Two-dimensional H in a strip of width 6, odd in z: a lower bound from the local energy, built term by term

An electron moves in the xz plane at distance r from a charge 1 fixed at the origin, and at distance ρ from the z axis. A hard wall confines it to ρ ≤ 3. E is the lowest level that is odd in z. In atomic units
  H = −∇²/2 + V, with V = −1/r.
A large variational calculation gives E ≈ −0.170712 (computed). The task is to prove a lower bound without a basis set.

The configurations are 0 ≤ ρ ≤ r with ρ ≤ 3. The lowest state is unique and has no nodes beyond those that its symmetry forces, so it is χ times a function of r and ρ², where χ = z. As ∇²χ = 0, ∇²(χf) = χΔf, where Δf = ∇²f + 2∇χ·∇f/χ. Then, off the axis,
  |∇r|² = 1, |∇ρ|² = 1, ∇r·∇ρ = ρ/r, Δr = 3/r, Δρ = 0.

The local energy of φ = χ exp(−S) is
  W = Hφ/φ = V + ΔS/2 − |∇S|²/2.
For any state ψ of this form, integration by parts gives ⟨ψ|H − W|ψ⟩ = ∫|∇ψ − ψ∇φ/φ|²/2 ≥ 0, so E ≥ inf W (Barta's inequality). Here S must be finite inside the region. It may have cusps, but no kink across a line, which would add a delta function to W. W is concave in the coefficients of S, so optimizing them is a convex problem with one constraint for each configuration, and only a few constraints are active. Adding a multiple of f to S changes W at the rate Δf/2 − ∇S·∇f. It can raise the best bound by at most its coefficient times the sum of these rates, weighted by the active constraints' Lagrange multipliers. Limits are for ε → 0⁺. Where W diverges, the constraint is that its leading coefficient is not negative, and the rates are those of that coefficient. The rates use the printed coefficients. Multipliers and optimized values are only computed. The multipliers add up to 1, apart from those where W diverges, and negligible ones are left out. “Proved” means that W ≥ the bound, with its denominators cleared, was verified rigorously for all configurations by Bernstein subdivision. Proved bounds are rounded down, and the gaps and their percentages come from the bounds and E as printed.

Start with S = αr + β ln(9 − ρ²), for which
  W = (3α − 2)/(2r) − α²/2 − β/(9 − ρ²) + 2αβρ²/(r(9 − ρ²)) − 2(β² + β)ρ²/(9 − ρ²)².
With β = 0 and α = 0.67, E ≥ −0.225 is proved, which leaves a gap of 0.054 to the computed E.
At the optimum, the active constraints are:
  (1) r = 1.74, ρ = 1.74 (perpendicular to the axis): multiplier 0.773
  (2) r = 50, ρ = 0 (along the axis): W = −α²/2 + 3α/100 − β/9 − 1/50, multiplier 0.22
  (3) r = 33, ρ = 2.5 (at 4° to the axis): multiplier 0.007
Constraint (1) lies on r = ρ, where
  W = (3α − 2)/(2ρ) − β/(9 − ρ²) − 2βρ²/(9 − ρ²)² − (α − 2βρ/(9 − ρ²))²/2.

Each new term comes from a scan of simple ones, with constants sized from the variational wave function. Every candidate in turn is added, with all the coefficients roughly optimized, and one is picked by how much of the gap it closes, with a penalty for a long Δf. The other candidates shown are sampled afterwards, favouring those that gain, but leaving out any that beat it or nearly tie. Pairs of the candidates shown are tried too, though some may be skipped. A pair is kept only if it looks clearly better than those tried that include the term picked and have no tiny coefficient. The search also tries dropping a term that it added earlier, or changing any constant in it. These tries are reported only when they are adopted.

Round 1. About 60 candidates are tried for a term γf, including these:
  f = ρ²/(r(10 + r)), Δf = 2/(r(10 + r)) − 5ρ²/(r³(10 + r)) − 5ρ²/(r²(10 + r)²) + 2ρ²/(r(10 + r)³).
  f = ρ²/(1 + r)², Δf = 2/(1 + r)² − 14ρ²/(r(1 + r)³) + 6ρ²/(1 + r)⁴.
  f = ρ⁶, Δf = 30ρ⁴.
  f = ρ⁴/(1 + r)⁴, Δf = 12ρ²/(1 + r)⁴ − 44ρ⁴/(r(1 + r)⁵) + 20ρ⁴/(1 + r)⁶.
  f = ρ²/(10 + r)², Δf = 2/(10 + r)² − 14ρ²/(r(10 + r)³) + 6ρ²/(10 + r)⁴.
With all the coefficients optimized again:
  f | rates at (1), (2), (3) | weighted sum | best γ | bound
  ρ²/(r(10 + r)) | −0.14, 0.00033, 0.00067 | −0.11 | −0.54 | −0.205
  ρ²/(1 + r)² | −0.41, 0.00038, 0.00084 | −0.32 | −0.21 | −0.203
  ρ⁶ | 73, 0, 560 | 60 | 0.00064 | −0.210
  ρ⁴/(1 + r)⁴ | −0.30, 0, 0.000028 | −0.23 | −0.25 | −0.217
  ρ²/(10 + r)² | −0.014, 0.00028, 0.00050 | −0.011 | −7.6 | −0.195
Keep ρ²/(10 + r)², so that S = αr + β ln(9 − ρ²) + γρ²/(10 + r)².
With γ = −8, β = −0.73 and α = 0.69, E ≥ −0.196 is proved, which leaves a gap of 0.025.
At the optimum, the active constraints are:
  (1) r = 1.86, ρ = 0 (along the axis): multiplier 0.81
  (2) r = 2.14, ρ = 2.14 (perpendicular to the axis): multiplier 0.19
Constraint (1) lies on ρ = 0, where
  W = (3α − 2)/(2r) − α²/2 − β/9 + γ/(10 + r)².

Round 2. About 60 candidates are tried for a term δf, including these:
  f = ρ⁴/r, Δf = 12ρ²/r − 9ρ⁴/r³.
  f = ρ⁴/(3 + r), Δf = 12ρ²/(3 + r) − 11ρ⁴/(r(3 + r)²) + 2ρ⁴/(3 + r)³.
  f = ρ²/r, Δf = 2/r − 5ρ²/r³.
  f = ρ⁴/(10 + r)⁴, Δf = 12ρ²/(10 + r)⁴ − 44ρ⁴/(r(10 + r)⁵) + 20ρ⁴/(10 + r)⁶.
  f = ln(20 + r² − ρ²), Δf = 6/(20 + r² − ρ²) − 4r²/(20 + r² − ρ²)² + 4ρ²/(20 + r² − ρ²)².
  f = ρ⁶/r⁵, Δf = 30ρ⁴/r⁵ − 45ρ⁶/r⁷.
With all the coefficients optimized again:
  f | rates at (1), (2) | weighted sum | best δ | bound
  ρ⁴/r | 0, −13 | −2.5 | −0.0068 | −0.1824
  ρ⁴/(3 + r) | 0, −4.8 | −0.91 | −0.017 | −0.1813
  ρ²/r | 0.54, −1.9 | 0.076 | 0.012 | −0.1943
  ρ⁴/(10 + r)⁴ | 0, −0.0013 | −0.00025 | −68 | −0.1816
  ln(20 + r² − ρ²) | 0.0059, 0.15 | 0.033 | 0.13 | −0.1909
  ρ⁶/r⁵ | 0, −4.7 | −0.89 | −0.023 | −0.1849
Keep ρ⁴/(3 + r), so that S = αr + β ln(9 − ρ²) + γρ²/(10 + r)² + δρ⁴/(3 + r).
With δ = −0.017, γ = −10, β = −0.996 and α = 0.685, E ≥ −0.1816 is proved, which leaves a gap of 0.011.
At the optimum, the active constraints are:
  (1) r = 1.93, ρ = 0.77 (at 24° to the axis): multiplier 0.93
  (2) r = 2.27, ρ = 2.27 (perpendicular to the axis): multiplier 0.07
  (3) r = 3, ρ = 3 − ε (at the wall, perpendicular to the axis): ε²W → −β²/2 − β/2, multiplier 0.032

Round 3. About 55 candidates are tried for a term ηf, including these:
  f = ln(3 + r), Δf = 3/(r(3 + r)) − 1/(3 + r)².
  f = rρ²/(10 + r), Δf = 2r/(10 + r) + 7ρ²/(r(10 + r)) − 9ρ²/(10 + r)² + 2rρ²/(10 + r)³.
  f = ρ⁴/(10 + r)⁴.
  f = rρ²/(3 + r²), Δf = 2r/(3 + r²) + 7ρ²/(r(3 + r²)) − 20rρ²/(3 + r²)² + 8r³ρ²/(3 + r²)³.
  f = rρ²/(20 + r²), Δf = 2r/(20 + r²) + 7ρ²/(r(20 + r²)) − 20rρ²/(20 + r²)² + 8r³ρ²/(20 + r²)³.
With all the coefficients optimized again:
  f | rates at (1), (2), (3) | weighted sum | best η | bound
  ln(3 + r) | −0.0088, −0.17, 0 | −0.020 | −0.18 | −0.1782
  rρ²/(10 + r) | 0.12, −1.1, 0 | 0.035 | 0.029 | −0.1806
  ρ⁴/(10 + r)⁴ | 0.000133, −0.00197, 0 | −0.000014 | no gain (meaning under about 1% of what is left to gain)
  rρ²/(3 + r²) | 0.105, −1.69, 0 | −0.021 | −0.051 | −0.1807
  rρ²/(20 + r²) | 0.052, −0.55, 0 | 0.0099 | 0.037 | −0.1810
Keep ln(3 + r), so that S = αr + β ln(9 − ρ²) + γρ²/(10 + r)² + δρ⁴/(3 + r) + η ln(3 + r).
With η = −0.18, δ = −0.017, γ = −10.3, β = −1 and α = 0.727, E ≥ −0.1784 is proved, which leaves a gap of 0.0077.

So far, S = 0.727r − ln(9 − ρ²) − 10.3ρ²/(10 + r)² − 0.017ρ⁴/(3 + r) − 0.18 ln(3 + r)
gives E ≥ −0.1784. The gap is 14% of the first one. Optimized, all the terms give −0.1782, and leaving out one that was added earlier would give:
  without ρ²/(10 + r)²: −0.222
  without ρ⁴/(3 + r): −0.192

The search went further. Those steps are left out, as each gained little or was not proved, but they did lead to a better bound. The best one proved is E ≥ −0.1765, which leaves a gap of 0.0058, and comes from
  S = 0.7583r − ln(9 − ρ²) − 11.6ρ²/(10 + r)² − 0.017ρ⁴/(3 + r) − 0.25 ln(3 + r) − 0.03 ln(3 + r²) + 0.03ρ²/(1 + r).